Local energies of the spin-1 XX chain with rhombic anisotropy and a field along z

Each site n ∈ ℤ has a spin Sₙ of length 1 (ħ = 1), and

H = Σₙ [−(SˣₙSˣₙ₊₁ + SʸₙSʸₙ₊₁) − 0.1 [(Sˣₙ)² − (Sʸₙ)²] − 1.5 Sᶻₙ].

Bound the ground-state energy per site, e, by Barta's inequality with Jastrow functions.

Bounds are rounded outwards (lower ones down, upper ones and ⟨H⟩ up), but a fraction's decimal after ≈ is rounded to the nearest. Gaps come from the printed bounds.

No off-diagonal element in the z basis is positive. The ground state is then nonnegative, so for any ψ > 0, e is an average of the local energy Hψ/ψ per site over configurations, and at least its minimum. For spins of length s and z component m, put ψ = φ Π √binomial(2s, s + m). A step from m to m ± 1 then contributes s ∓ m in place of a square root. In patterns, +, 0 and − are m = 1, 0 and −1.

For φ = 1 the local energy is −1.6 on the repeated pattern +, −1 on 0, 1.4 on −, −1.8 on +0, −2.1 on +−, −29/15 on ++− and −1.95 on +0+−, and a search of all patterns finds nothing lower than −2.1.

For φ = Πₙ u^(Sᶻₙ) v^((Sᶻₙ)²), lowering Sᶻₙ and raising Sᶻₙ₊₁ multiplies φ by v^(−2Sᶻₙ + 2Sᶻₙ₊₁ + 2); lowering Sᶻₙ twice, by u⁻² (with the values before the move).

pattern | local energy | at u = 3, v = 5/4
+ | −1.5 − 0.1u⁻² | −1.5111
0 | −v² | −1.5625
− | 1.5 − 0.1u² | 0.6000
+0 | −1.75 − 0.05u⁻² | −1.7556
+− | −0.05(u⁻² + u²) − 2v⁻² | −1.7356
+0+− | −0.875 − 0.05u⁻² − v⁻² − 0.025u² | −1.7456

Each piece of the local energy depends on at most two consecutive spins, so a configuration is a path through overlapping words, and the lowest is a cycle. The table shows a few, including the lowest from a search of them all, the pattern +0, so e ≥ −79/45 ≈ −1.7556. In units of 1/3600, the pieces that depend on a word's last spin and on none later add up to −5440 on ++, −3600 on +0, −2448 on +−, −9040 on 0+, −5625 on 00, −1440 on 0−, −10048 on −+, −3600 on −0, 2160 on −−. With V equal to 0 on +, −2720 on 0, −3728 on −, adding V(word without its first spin) − V(word without its last) brings each to −6320 or more.

For φ = Πₙ u^(Sᶻₙ) v^((Sᶻₙ)²) w^(SᶻₙSᶻₙ₊₁), lowering Sᶻₙ and raising Sᶻₙ₊₁ multiplies φ by v^(−2Sᶻₙ + 2Sᶻₙ₊₁ + 2) w^(−Sᶻₙ₋₁ + Sᶻₙ − Sᶻₙ₊₁ + Sᶻₙ₊₂ − 1); lowering Sᶻₙ twice, by u⁻² w^(−2Sᶻₙ₋₁ − 2Sᶻₙ₊₁).

pattern | local energy | at u = 10/3, v = 7/6, w = 11/12
+ | −1.5 − 0.1u⁻²w⁻⁴ | −1.5127
0 | −v²w⁻¹ | −1.4848
− | 1.5 − 0.1u²w⁻⁴ | −0.0737
+0 | −0.75 − 0.05u⁻² − w | −1.6712
++0 | −5/3 − (1/15)u⁻²w⁻² | −1.67381
++− | −0.5 − (1/15)u⁻² − (4/3)v⁻²w − (1/30)u²w⁴ | −1.6655
++00 | −0.75 − 0.05u⁻²w⁻² − 0.5w⁻¹ − 0.25v²w⁻¹ | −1.6720

With words of four spins, the search finds no cycle below the pattern ++0, so e ≥ −1.6739.

For φ = Πₙ u^(Sᶻₙ) v^(SᶻₙSᶻₙ₊₁) w^(SᶻₙSᶻₙ₊₂), lowering Sᶻₙ and raising Sᶻₙ₊₁ multiplies φ by v^(−Sᶻₙ₋₁ + Sᶻₙ − Sᶻₙ₊₁ + Sᶻₙ₊₂ − 1) w^(−Sᶻₙ₋₂ + Sᶻₙ₋₁ − Sᶻₙ₊₂ + Sᶻₙ₊₃); lowering Sᶻₙ twice, by u⁻² v^(−2Sᶻₙ₋₁ − 2Sᶻₙ₊₁) w^(−2Sᶻₙ₋₂ − 2Sᶻₙ₊₂).

pattern | local energy | at u = 22/7, v = 19/24, w = 18/19
+ | −1.5 − 0.1u⁻²v⁻⁴w⁻⁴ | −1.5320
0 | −v⁻¹ | −1.2632
− | 1.5 − 0.1u²v⁻⁴w⁻⁴ | −1.6218
+0 | −0.75 − 0.05u⁻²w⁻⁴ − vw⁻² | −1.6384
++0 | −1 − (1/15)u⁻²v⁻²w⁻² − (2/3)w | −1.6436
+++00 | −0.9 − 0.02u⁻²v⁻⁴ − 0.04u⁻²v⁻²w⁻² − 0.2v⁻¹ − 0.4v⁻¹w | −1.6437
++0+0 | −1.3 − 0.04u⁻²v⁻²w⁻² − 0.02u⁻²w⁻⁴ − 0.4vw⁻¹ | −1.6440
+++0+0 | −1 − (1/60)(u⁻²v⁻⁴ + u⁻²w⁻⁴) − (1/30)u⁻²v⁻²w⁻⁴ − (1/3)(w⁻¹ + vw⁻¹) | −1.6435

With words of six spins, the search finds no cycle below the pattern ++0+0, so e ≥ −1.6440.

A matrix-product state of bond dimension 32 gives e ≤ −1.613. Each row below optimizes one factor for every product of z components of its type. The factors printed above were simplified, so a row of the same type can do better. A gap is the distance to −1.613 as a fraction of |e| ≈ 1.613.

products | factors | e ≥ | gap | some lowest patterns | ⟨H⟩ in ψ | time
one site | 2 | −1.755 | 8.8% | 0, +0, +− | −1.549 | 0.02 s
pairs, distance ≤ 1 | 3 | −1.6735 | 3.8% | +0, ++0, ++− | −1.573 | 0.02 s
pairs, distance ≤ 2 | 4 | −1.644 | 1.9% | −, ++0, +++− | −1.603 | 0.02 s
pairs, distance ≤ 3 | 5 | −1.643 | 1.9% | −, ++0, +++− | −1.6042 | 0.05 s
pairs, distance ≤ 4 | 6 | −1.643 | 1.9% | −, ++0, +++00 | not computed | 0.5 s
degree ≤ 4, distance ≤ 2 | 14 | −1.641 | 1.7% | ++0, +++−, +++00 | −1.6066 | 0.09 s
degree ≤ 4, distance ≤ 3 | 27 | −1.634 | 1.3% | +0−−, +−−0, ++++− | −1.6103 | 1 s

So local energies and that state give −1.634 ≤ e ≤ −1.613. The lower bound comes from the optimized factors of the row “degree ≤ 4, distance ≤ 3”, by a separate certificate that is not printed. For comparison, locally translation-invariant density matrices on four spins give e ≥ −1.632 (0.07 s). Altogether, with those density matrices, −1.632 ≤ e ≤ −1.613.